Weighted clusters for the spin-1/2 ring-exchange model on a bond-depleted checkerboard lattice, J = (0.5, 1, 0.3, 1), K = 0.3

Spins 1/2 sit on an infinite checkerboard lattice with 1/3 of its bonds removed. Its 2D cell has eight sites (A1 to A4, B1 to B4), and B4(−1,0) is B4 shifted by (−1,0) cells. Each cell's 16 bonds form four symmetry classes:
class 1, J₁ = 0.5: A1–B4(−1,0), A2–B2(0,1), A3–B3(1,0), A4–B1(0,−1) (making dimers)
class 2, J₂ = 1: A1–A2, A1–A4, A2–A3, A3–A4 (making squares)
class 3, J₃ = 0.3: A1–B3, A2–B1, A3–B4, A4–B2 (making dimers)
class 4, J₄ = 1: A1–B1, A2–B4, A3–B2, A4–B3 (making dimers)
H = Σ J Sᵢ·Sⱼ + K Σ R counts each bond once, with K = 0.3 and ħ = 1. Each cell has a term R on the rings A1–B3–A3(−1,0)–B4(−1,0) and A2–B1–A4(0,1)–B2(0,1). It is the cyclic permutation of the four spins plus its inverse. Bound the ground-state energy per site, e.

Bounds are rounded outwards (lower ones down, upper ones up). Unless stated otherwise, gaps and percentages come from the printed numbers.

Let c₁, c₂, c₃, c₄ be the means of ⟨S·S⟩ over each class and r that of ⟨R⟩ over the rings. Then e = 0.25 c₁ + 0.5 c₂ + 0.15 c₃ + 0.5 c₄ + 0.075 r. One bond has S·S = −3/4, 1/4 at total spin 0, 1, with levels −0.375, 0.125 in class 1; −0.75, 0.25 in classes 2 and 4; −0.225, 0.075 in class 3. R lies between −2 and 2. Term by term, e ≥ −(1/2) × 0.375 − 0.75 − (1/2) × 0.225 − (1/4) × 0.6 = −1.2000.

Any state bounds e from above. These repeat a unit along the given cell vectors, perhaps with commuting or disjoint gates on top, so that interval arithmetic can evaluate them on the infinite lattice.
optimized unit | repeated by | e ≤
16 unentangled spins | (1,1) (1,−1) | −0.275 + 10⁻⁶
one 16-site cluster | (1,1) (1,−1) | −0.4027
one 16-site cluster joined by three 4-site gates | (1,1) (1,−1) | −0.4256

For Anderson's cluster bound, spread one cell's total couplings, 2 for c₁, 4 for c₂, 1.2 for c₃, 4 for c₄ and 0.6 for r, over the matching terms in a cluster, to make an operator W. Averaged over its symmetry copies, ⟨W⟩ = 8e in the ground state, so e ≥ λ/8 for its lowest eigenvalue λ. The weights can be tuned, and other terms added with weights that cancel over equivalent places, since neither changes that average. These are five of 46 clusters tried with tuned weights, each the best trade-off of bound and simplicity in its size range, except V, picked as a weaker contrast:
I, A1 with its five neighbours and one further site: A1, A4, B3, A2, B1, B4(−1,0), A3(−1,0)
II, A1 with its five neighbours and three further sites: A1, A4, B3, A2, B1, B4(−1,0), A3(−1,0), A2(−1,0), B1(0,−1)
III, a triangle with its seven neighbours and one further site: A1, A2, B1, A3, A4, B2(0,1), A4(0,1), B3, B4, B4(−1,0), A3(−1,0)
IV, A1 with its five neighbours and seven further sites: A1, A4, B3, A2, B1, B4(−1,0), A3(−1,0), A3, B2(0,1), A4(0,1), A2(−1,0), B4, B1(0,−1)
V, a class-2 bond with its seven neighbours and four further sites: A1, A2, B1, A3, A4, B3, B4, B4(−1,0), B2(0,1), A3(−1,0), A4(0,1), B2, B3(1,0)

The table has certified lower bounds on e, with the number of free weights in brackets. The gap is from a row's best bound to the best trial state's energy, relative to 0.4444, that state's depth below the infinite-temperature energy 0.01875.
cluster | sites | bonds by class | equal weights | tuned weights | added pair terms | added four-site terms | gap | seconds
I | 7 | 2+2+3+2 | −0.5855 | −0.4781 (5) | none free | none free | 12% | <0.1
II | 9 | 3+3+3+3 | −0.5205 | −0.4754 (8) | −0.4741 (12) | −0.4723 (33) | 11% | 0.6
III | 11 | 4+4+5+3 | −0.5704 | −0.4710 (13) | −0.4686 (29) | not run | 9.7% | 0.8
IV | 13 | 5+5+5+4 | −0.5473 | −0.4626 (16) | −0.4594 (42) | not run | 7.6% | 8
V | 13 | 5+4+6+4 | −0.5620 | −0.4703 (16) | −0.4657 (50) | not run | 9.0% | 8
On IV, tuned weights close 70% of the gap from −0.5473 and added pair terms 2.6%.

Number the sites of III from 1 to 11. Each row's terms share its weight evenly.
for | terms | equal weight | mean in a ground state of that W | tuned weight
c₁ | 1–10 | 0.5 | −0.056 | 0.822
c₁ | 2–6 | 0.5 | −0.058 | 0.764
c₁ | 3–7 | 0.5 | −0.209 | 0.239
c₁ | 8–11 | 0.5 | −0.268 | 0.175
c₂ | 1–2 | 1 | −0.227 | 1.874
c₂ | 1–5 | 1 | −0.234 | 1.042
c₂ | 2–4 | 1 | −0.295 | 0.965
c₂ | 4–5 | 1 | −0.407 | 0.119
c₃ | 1–8 | 0.24 | 0.102 | 0.269
c₃ | 2–3 | 0.24 | 0.120 | 0.692
c₃ | 4–9 | 0.24 | 0.204 | 0.673
c₃ | 6–7 | 0.24 | −0.666 | −0.227
c₃ | 10–11 | 0.24 | −0.615 | −0.207
c₄ | 1–3 | 4/3 | −0.530 | 2.033
c₄ | 2–9 | 4/3 | −0.565 | 1.403
c₄ | 5–8 | 4/3 | −0.472 | 0.564
r | 1–8–11–10 | 0.3 | −1.357 | 0.263
r | 2–3–7–6 | 0.3 | −1.344 | 0.337
Equal weights let c₃ be −0.666 on 6–7 but 0.204 on the equivalent 4–9. Tuning gives these two terms the weights −0.23 and 0.67, and both means become 0.149 in a mixture of the tuned W's lowest states. For total Sᶻ = 1/2, 3/2, 5/2, 7/2, 9/2, W's lowest levels are −3.7678, −3.7353, −3.4723, −2.9512, −0.7647, and no other sector goes below the least of them. With these rounded weights, interval Cholesky factorization proves W ≥ −3.7679, so e ≥ −0.4710.

That optimum still tells apart operators that the lattice makes equivalent. Added terms equalize the sets (a), (b) and (c) in turn, each the best of up to four tried, using four of the 16 further free weights.
set | added terms | mean just before its turn | weight
(a) | S·S on 2–8 | −0.108 | 0.161
(a) | S·S on 3–4 | −0.150 | 0.006
(a) | S·S on 5–9 | −0.192 | −0.167
(b) | S·S on 3–6 | −0.324 | 0.188
(b) | S·S on 8–10 | −0.356 | −0.188
(c) | S·S on 2–10 | 0.190 | 0.064
(c) | S·S on 4–6 | 0.143 | −0.064
The 18 earlier weights are now 0.934, 0.695, 0.335, 0.036, 1.997, 1.09, 0.878, 0.035, 0.164, 0.824, 0.614, −0.062, −0.34, 2.4, 1.285, 0.315, 0.291, 0.309. With this rounding, W ≥ −3.7544, so e ≥ −0.4693, a gain of 0.0017. With unrounded weights, the three steps bring 63%, 24% and 13% of the gain. The table's −0.4686 comes from a separate certificate, with all 29 free weights tuned to seven decimals.

The best lower bound is the table's entry for IV with added pair terms, whose certificate isn't printed. So −0.4594 ≤ e ≤ −0.4256, which is 0.1506 to 0.1844 below the unentangled state's −0.275. Diagonalizing 16 sites with periods (1,1) (1,−1) gives an uncertified −0.4504.
uncertified mean | optimum of cluster IV | best trial state | difference × coefficient in e
c₁ | −0.2505 | −0.2337 | 0.0042
c₂ | −0.2368 | −0.2627 | −0.0130
c₃ | 0.1313 | 0.1675 | 0.0054
c₄ | −0.5022 | −0.4724 | 0.0149
r | −0.6254 | −0.3299 | 0.0222
The last column adds up to 0.0337, which differs from cluster IV's gap of 0.0338 owing to rounding.

Retuning cluster IV, without added terms, at other values of K gives these bounds, beside some of its uncertified means:
K | e ≥ | r
−0.3 | −0.4812 | 0.98
−0.1 | −0.4491 | 0.37
0.1 | −0.4434 | −0.14
0.5 | −0.5119 | −1.55
0.7 | −0.5980 | −1.80
1.1 | −0.7848 | −1.91
Used as a trial state at another K, the original ground state has energy e + (0.25 r)(K − 0.3), which can't be below that row's bound. Since e ≤ −0.4256, K = 0.7 gives r ≥ (−0.5980 + 0.4256)/0.1 ≥ −1.724 and K = −0.1 gives r ≤ (−0.4491 + 0.4256)/(−0.1) ≤ 0.235.